Exact dimer ground states of the spin-3/2 bond-alternating diamond chain

Each cell n ∈ ℤ has spins aₙ, bₙ and cₙ of length 3/2 (ħ = 1), in that order. With Tₙ = aₙ + bₙ,

H = D + λV, D = Σₙ 0.5 Tₙ², V = Σₙ [cₙ·Tₙ₊₁ + 2 cₙ·Tₙ].

Singlets on these dimers have energy 0. Bracket the range −λ₋ ≤ λ ≤ λ₊ in which no state is lower.

Bounds are rounded outwards (lower ones down, upper ones up), but values after ≈ are rounded to the nearest. Percentages come from the printed bounds.

If C is a spin, or a sum of spins, outside a dimer of total spin T, and has length at most ℓ, then −r T²/2 ≤ C·T ≤ ℓ T²/2, with r = 1 for ℓ = ½ and ℓ + 1 otherwise, the triplet being the worst case. H ≥ 0 as long as each dimer's term in D pays for its terms in λV.

For λ > 0, the terms of V, grouped by dimer, obey (cₙ₋₁ + cₙ)·Tₙ + cₙ·Tₙ ≥ −(4 + 5/2) Tₙ²/2, so λ₊ ≥ 2/13. H is also the sum of the translates of

0.5 T₂² + λ[c₁·T₂ + 2 c₂·T₂],

which on c₁…c₂ first turns negative at |λ| = 0.3333 for total spin 0, 0.2061 for 1, 0.1624 for 2 and 0.5840 for 3 (and no sooner for any other), so λ₊ ≥ 0.162.

Any state with ⟨λV⟩ < 0 wins once |λ| > ⟨D⟩/|⟨V⟩|. Trial states that gained little or nothing are left out. As a product state that repeats every two cells, couple a₁ with b₁ to a singlet, so that ⟨a₁·b₁⟩ = −15/4; likewise c₁ with a₂; likewise b₂ with c₂. Per cell this has ⟨D⟩ = 15/8 and ⟨V⟩ = −45/8, so λ₊ ≤ 1/3. The best state of a finite run, with singlets and unpolarized lone spins elsewhere, gives λ₊ ≤ 1/5 on a₁b₁c₁ (total spin ½) and 0.1624 on c₁…c₂ (2). Sharing each term among its copies in a cluster, equally or optimally, gives these lower bounds on λ₊:

best cluster tried of each length | equal shares | optimized | short of 0.1624 by | time
c₁…c₂ | 0.1623 | 0.1623 | 0.062% | 0.04 s

So 0.1623 ≤ λ₊ ≤ 0.1624. The lower bound comes from the row c₁…c₂, and the upper from the finite run c₁…c₂, by separate certificates that are not printed.

For λ < 0, the terms of −V, grouped by dimer, obey −(cₙ₋₁ + cₙ)·Tₙ − cₙ·Tₙ ≥ −(3 + 3/2) Tₙ²/2, so λ₋ ≥ 2/9.

As a product state that repeats every cell, point a₁, b₁, c₁ up. Per cell this has ⟨D⟩ = 6 and ⟨V⟩ = 27/2, so λ₋ ≤ 4/9 ≈ 0.4444. Finite runs give λ₋ ≤ 1/3 on a₁b₁c₁ (total spin 5/2) and 2/9 on c₁…c₂ (4). So λ₋ = 2/9 exactly. The upper bound comes from the finite run c₁…c₂, by a separate certificate that is not printed.